Bose–Hubbard model on the three-leg ladder at filling 1

Each site of the infinite three-leg ladder (A sites on the middle leg, B sites on the outer two) holds any number of bosons, n = b†b. An A site (1/3 of all) has 2 middle bonds and 2 rung bonds, and a B site has 2 outer bonds and 1 rung bond.
H = −Σ_middle K_ij − ¼ Σ_outer K_ij − Σ_rung K_ij + Σ u_i, with K_ij = b_i†b_j + h.c. and u = 6n(n − 1).
Bound e, the lowest energy per site at mean density ⟨n⟩ = 1.

Bounds and percentage ranges are rounded outwards (lower ends down, upper ends up). Gaps and other percentages come from the printed numbers.

Anderson's bound writes H as a sum of overlapping cluster Hamiltonians h, each at least its lowest level. A chemical potential handles the density: replacing u by v = u − 6n shifts e by −6. Each h conserves N = Σ n, so small N can be diagonalized (levels at or near the minimum are rounded down, to certified floors). For the tail of large N, h is bounded by a sum of one-site floors, since ±K_ij ≤ n_i + n_j.
A middle bond has h = −K₁₂ + ¼(v₁ + v₂). On |1, 1⟩, |2, 0⟩ (symmetrized) it is [−3, −2; −2, 0]. For N = 0…3 the lowest levels are 0, −2.5, −4.0001, −3.859. For whole n the floor is 1.5n² − 4n ≥ 0.6n − 3.2 on each end, so h ≥ 0.6N − 6.4, which is at least −4 from N = 4 on.
An outer bond has h = −¼K₁₂ + (1/6)(v₁ + v₂). On |1, 1⟩, |2, 0⟩ (symmetrized) it is [−2, −1/2; −1/2, 0]. For N = 0…2 the lowest levels are 0, −1.25, −2.1181. For whole n the floor is n² − 2.25n ≥ 0.7n − 1.95 on each end, so h ≥ 0.7N − 3.9, which is at least −1.8 from N = 3 on.
A rung bond, from A to B, has h = −K₁₂ + ¼v₁ + (2/3)v₂. On |0, 2⟩, |1, 1⟩, |2, 0⟩ it is [0, −√2, 0; −√2, −11/2, −√2; 0, −√2, 0]. For N = 0…3 the lowest levels are 0, −4.351, −6.1504, −5.382. For whole n the floor is 1.5n² − 4n ≥ 3n − 8 on A and 4n² − 9n ≥ 3n − 8 on B, so h ≥ 3N − 16, which is at least −4 from N = 4 on.
So e ≥ 6 + 1/3 × (−4.0001) + 2/3 × (−2.1181) + 2/3 × (−6.1504) ≥ −0.846.

For the star of bonds around an A site, let h be 0.86u − 4.41n at the centre, plus the mean of 0.13u − 0.86n − K over its 2 middle neighbours, plus the mean of u − 5.18n − 1.56K over its 2 rung neighbours. For N = 0…11 the lowest levels are 0, −5.02, −7.971, −10.335, −11.05, −11.545, −11.5631, −11.279, −10.596, −9.583, −8.215, −6.515. For whole n the floor is 5.16n² − 12.13n ≥ 2.1n − 9.07 on the centre, 0.39n² − 1.32n ≥ 2.1n − 7.44 on each of 2 tips and 3n² − 6.37n ≥ 2.1n − 5.47 on each of 2 tips, so h ≥ 2.1N − 34.89, which is at least −9.69 from N = 12 on.
For the star of bonds around a B site, let h be 0.41u − 2.14n at the centre, plus the mean of 0.09u − 0.4n − 0.25K over its 2 outer neighbours, plus 0.005u + 0.07n − 0.22K for its rung neighbour. For N = 0…6 the lowest levels are 0, −2.177, −2.416, −2.617, −2.615, −2.553, −2.436, and none is below −2.267 from there to N = 12. For whole n the floor is 2.46n² − 5.07n ≥ 0.3n − 2.91 on the centre, 0.27n² − 0.595n ≥ 0.3n − 0.71 on each of 2 tips and 0.03n² − 0.18n ≥ 0.3n − 1.92 on one tip, so h ≥ 0.3N − 6.25, which is at least −2.35 from N = 13 on.
The stars add up to H with u replaced by u − 5.13n, so e ≥ 5.13 + 1/3 × (−11.5631) + 2/3 × (−2.617) ≥ −0.470.

Trial states bound e from above. The best Gutzwiller product of one-site states that was found has probabilities P(0), P(1), … ≈ 0.031, 0.944, 0.025, <0.001, … with |⟨b⟩| = 0.39 on B, and 0.093, 0.805, 0.100, 0.002, <0.001, … with |⟨b⟩| = 0.70 on A. From its unrounded amplitudes, on-site energy 0.6282 and hopping −0.7428 give e ≤ −0.114. Products of clusters of 2 sites, holding 1/4 of the outer bonds and 1/2 of the rung bonds, give −0.174. A pair gas starts from n = 1 everywhere, with energy 0. Exciting a bond to (|2, 0⟩ + |0, 2⟩)/√2 costs Δ = 12, with matrix element τ = 2, 1/2 and 2 on middle, outer and rung bonds. Let ψ be the square root of a distribution that excites disjoint bonds with weight y² each, y = 0.14, 0.04 and 0.15. As ψ ≥ 0 and no off-diagonal element of H is positive, other hops can be dropped, and a bond that is excited with probability w adds at most w(Δ − 2τ/y). The monomer–dimer recursion gives w ≥ 0.01704, 0.001527 and 0.02073. With 1/3, 2/3 and 2/3 bonds per site that adds at most −0.310, so e ≤ −0.310. Matrix-product states of bond dimension 2, 4, 8 and 12 give −0.241, −0.357, −0.367 and −0.370.

In the table, a cluster's bonds first have equal weights within a class, each with its share of its ends. Then each u, n and bond gets its own weight. The chemical potential is optimized for every entry. Sectors up to the listed N (lower for a row's smaller clusters) are certified one by one, on symmetric states, which hold the lowest level by Perron–Frobenius. A double star is a bond and every bond that touches it. 'With all neighbours' adds every adjacent site, and all bonds among them. An asterisk means that the tail's floor is reached, so a higher N could do better. Gaps from the reweighted bounds to −0.370 are relative to T = 0.790, the size of the hopping energy in the matrix-product state.
clusters | sites | N ≤ | states in the largest sector | e ≥ (equal) | e ≥ (reweighted) | gap | seconds
bonds | 2, 2, 2 | 24 | 25 | −0.846 | −0.801 | 55% | 0.2
4-rings | 4 | 8 | 85 | −0.552 | −0.552 | 23% | 0.05
stars | 5, 4 | 21 | 3718 | −0.515 | −0.462 | 12% | 5
two 4-rings on one bond | 6, 6 | 12 | 3164 | −0.485 | −0.465 | 12% | 2
sections 2 sites long | 6 | 12 | 1596 | −0.491 | −0.491 | 15% | 0.2
double stars | 8, 6, 7 | 19 | 108966 | −0.479 | −0.417* | 5.9% | 160
bonds with all neighbours | 8, 6, 7 | 15 | 43890 | −0.462 | −0.408* | 4.8% | 34

For the bonds with all neighbours, leaving the weights of n, of u or of the bonds unoptimized gives −0.437, −0.456 or −0.444. With all weights free, also making equivalent sites agree on every P(n) up to n = 4 gives −0.407. Thus −0.407 ≤ e ≤ −0.370, and the Gutzwiller bound is too high by 32% to 38% of T.

With the hopping scaled by s, using reweighted stars:
s | e ≥ | Gutzwiller e ≤ | its largest |⟨b⟩|
1/4 | −0.024 | 0.000 | 0
1/2 | −0.102 | 0.000 | 0
3/4 | −0.246 | −0.001 | 0.28
5/4 | −0.750 | −0.353 | 0.82
3/2 | −1.103 | −0.674 | 0.89
2 | −1.955 | −1.480 | 0.97
As e is concave in s, the true hopping energy at s = 1 is at least (−1.103 + 0.37)/0.5 = −1.466 and at most (−0.37 + 0.102)/0.5 = −0.536.